Exactly solvable pieces for the SU(5) Heisenberg model on a bond-depleted face-centred cubic lattice, J = (1, 3/4, 1/2)

SU(5) spins, each with five colours, sit on an infinite face-centred cubic lattice with 1/3 of its bonds removed. Its 3D cell has four sites (A, B1, B2, C), and B1(−1,0,0) is B1 shifted by (−1,0,0) cells. Each cell's 16 bonds form three symmetry classes:
class 1, J₁ = 1: A–B1, A–B1(−1,0,0), A–B1(0,0,1), A–B1(0,−1,1), A–B2, A–B2(0,1,0), A–B2(0,0,1), A–B2(1,0,1) (making a connected net)
class 2, J₂ = 3/4: A–C, A–C(−1,0,0), A–C(0,−1,0), A–C(−1,−1,0) (making sheets)
class 3, J₃ = 1/2: B1–B2, B1–B2(1,0,0), B1–B2(0,1,0), B1–B2(1,1,0) (making sheets)
H = Σ J Pᵢⱼ counts each bond once, and Pᵢⱼ swaps two sites' colours. Bound the ground-state energy per site, e.

Decimal bounds are rounded outwards (lower ones down, upper ones up). Gaps and percentages come from the printed numbers.

Let pₖ be the mean of ⟨P⟩ over class k. The classes have 2, 1 and 1 bonds per site, so e = 2p₁ + (3/4)p₂ + (1/2)p₃. An operator inequality on a small piece, averaged over its symmetry copies, constrains p₁, p₂ and p₃ in any state. Minimizing e under such constraints gives a lower bound. A piece's sites are numbered as listed. The sum C of all swaps within a set equals Σ (column − row) over the boxes of its Young diagram, which has at most five rows, and subsets' diagrams combine by the Littlewood–Richardson rule. Diagrams are given by row lengths, in the order of the C terms.

Single bonds allow −1 ≤ p₁, p₂, p₃ ≤ 1, so e ≥ −13/4, with the optimum p = (−1, −1, −1).

Stars.
(a) On the eight-arm star {B1, A, B2, A(1,0,0), A(0,0,−1), B2(1,0,0), B2(0,1,0), A(0,1,−1), B2(1,1,0)}, P₁₂+P₁₃+P₁₄+P₁₅+P₁₆+P₁₇+P₁₈+P₁₉ = C(1…9) − C(2…9) has minimum −4, at [2⁴,1] [2⁴] (C = −12, −8), [3,2,2,1,1] [3,2,2,1] (C = −8, −4), [3,3,1³] [3,3,1,1] (C = −6, −2) and others, and next −3. Its bonds 1–2, 1–4, 1–5, 1–8 (class 1) and 1–3, 1–6, 1–7, 1–9 (class 3) give 4p₁ + 4p₃ ≥ −4, which the last optimum's −8 violates.
(b) On the twelve-arm star {A, B1, B2, C, B1(−1,0,0), B1(0,0,1), B2(0,1,0), B2(0,0,1), C(−1,0,0), C(0,−1,0), B1(0,−1,1), B2(1,0,1), C(−1,−1,0)}, P₁₂+P₁₃+P₁₄+P₁₅+P₁₆+P₁₇+P₁₈+P₁₉+P₁,₁₀+P₁,₁₁+P₁,₁₂+P₁,₁₃ = C(1…13) − C(2…13) has minimum −4, at [3⁴,1] [3⁴] (C = −10, −6), [4,3,3,2,1] [4,3,3,2] (C = −6, −2), [4,4,2,2,1] [4,4,2,2] (C = −4, 0) and others, and next −3. Its eight class-1 and four class-2 bonds give 8p₁ + 4p₂ ≥ −4, which the last optimum's −12 violates.
By (a) and (b), e = (1/8)(4p₁ + 4p₃) + (3/16)(8p₁ + 4p₂) ≥ −1/2 − 3/4 = −5/4, now at p = (−1/2, 0, −1/2).

Simplices gain nothing, as p = (−1/2, 0, −1/2) still satisfies the one inequality kept for these pieces: 2p₁ + p₃ ≥ −3, from equal weights on the triangle {A, B1, B2}.

Complete multipartite pieces.
(c) On the complete bipartite graph of 2 + 4 sites {A, A(1,0,0), B1, C, C(0,−1,0), B2(1,0,1)}, P₁₃+P₁₄+P₁₅+P₁₆+P₂₃+P₂₄+P₂₅+P₂₆ = C(1…6) − C(3…6) − C(1,2) has minimum −6, at [2,1⁴] [2,1,1] [1,1] (C = −9, −2, −1), and next −4, for example at [2,2,1,1] [2,2] [1,1] (C = −5, 0, −1). Its bonds 1–3, 1–6, 2–3, 2–6 (class 1) and 1–4, 1–5, 2–4, 2–5 (class 2) give 4p₁ + 4p₂ ≥ −6, which the last optimum's −2 satisfies.
They gain nothing, as p = (−1/2, 0, −1/2) still satisfies all 8 inequalities kept for these pieces. The others aren't listed here.

Pieces with weighted inner bonds gain nothing, as p = (−1/2, 0, −1/2) still satisfies all 48 inequalities kept for these pieces, which aren't listed here.

Trial states give upper bounds.
A group of n sites, antisymmetrized in n colours, has P = −1 inside. Between groups of n and m sites with s colours in common, ⟨P⟩ = s/(nm).
Colour {A, B1(−1,0,0), B2(0,1,0), A(−1,1,−1), C(−1,1,−1)} with 1,2,3,4,5, {B1, B2, A(0,0,−1), B1(0,−1,0), B2(1,0,0)} with 1,2,3,4,5, {C} with 5 and {C(0,0,2)} with 1, and repeat by (2,−1,0), (1,0,1) and (0,1,−1). Then p₁ = (8 × (−1) + 16 × 1/5)/24 = −1/5, p₂ = (−1 + 11 × 1/5)/12 = 1/10 and p₃ = (5 × (−1) + 7 × 1/5)/12 = −3/10, so e ≤ −19/40 = −0.475.
Random colours have e = 13/20, and the trial state gains 9/8 on that.

Each row keeps the pieces above it, except in the last column. Gaps run from the exact fractions above to the −19/40 of the trial state, relative to that gain.
pieces added | inequalities kept for these pieces (the strongest for each left side) | e ≥ | gap | e ≥ from these and single bonds
single bonds | 6 | −3.2500 | 247% | −3.2500
stars | 13 | −1.2500 | 69% | −1.2500
simplices | 1 | −1.2500 | 69% | −3.2500
complete multipartite pieces | 8 | −1.2500 | 69% | −2.8750
pieces with weighted inner bonds | 48 | −1.2500 | 69% | −3.2500
The last column also rests on:
  for complete multipartite pieces, e = (5/4)p₁ + (1/2)p₃ + (3/16)(4p₁ + 4p₂) ≥ −5/4 − 1/2 − 9/8 = −23/8
Of the inequalities kept in all rows together, 66 aren't printed above, as no bound in the table needs them.

So −1.2500 ≤ e ≤ −0.4750. The trial state leaves slack 2 in (a) and 14/5 in (b). Multiplied by 1/8 and 3/16, that is 32% and 68% of the gap of 31/40. With e ≤ −19/40, single bonds and the lettered inequalities force p₁ ≤ 0.388.

Varying J₃ alone also uses:
  8p₁ ≥ −4, from equal weights on the eight-arm star {A, B1, B2, B1(−1,0,0), B1(0,0,1), B2(0,1,0), B2(0,0,1), B1(0,−1,1), B2(1,0,1)}
The bound is then a broken line:
J₃ | optimal p | e ≥
0 to 1/2 | (−1/2, 0, −1/2) | −1 − (1/2)J₃
1/2 to 2 | (0, −1, −1) | −3/4 − J₃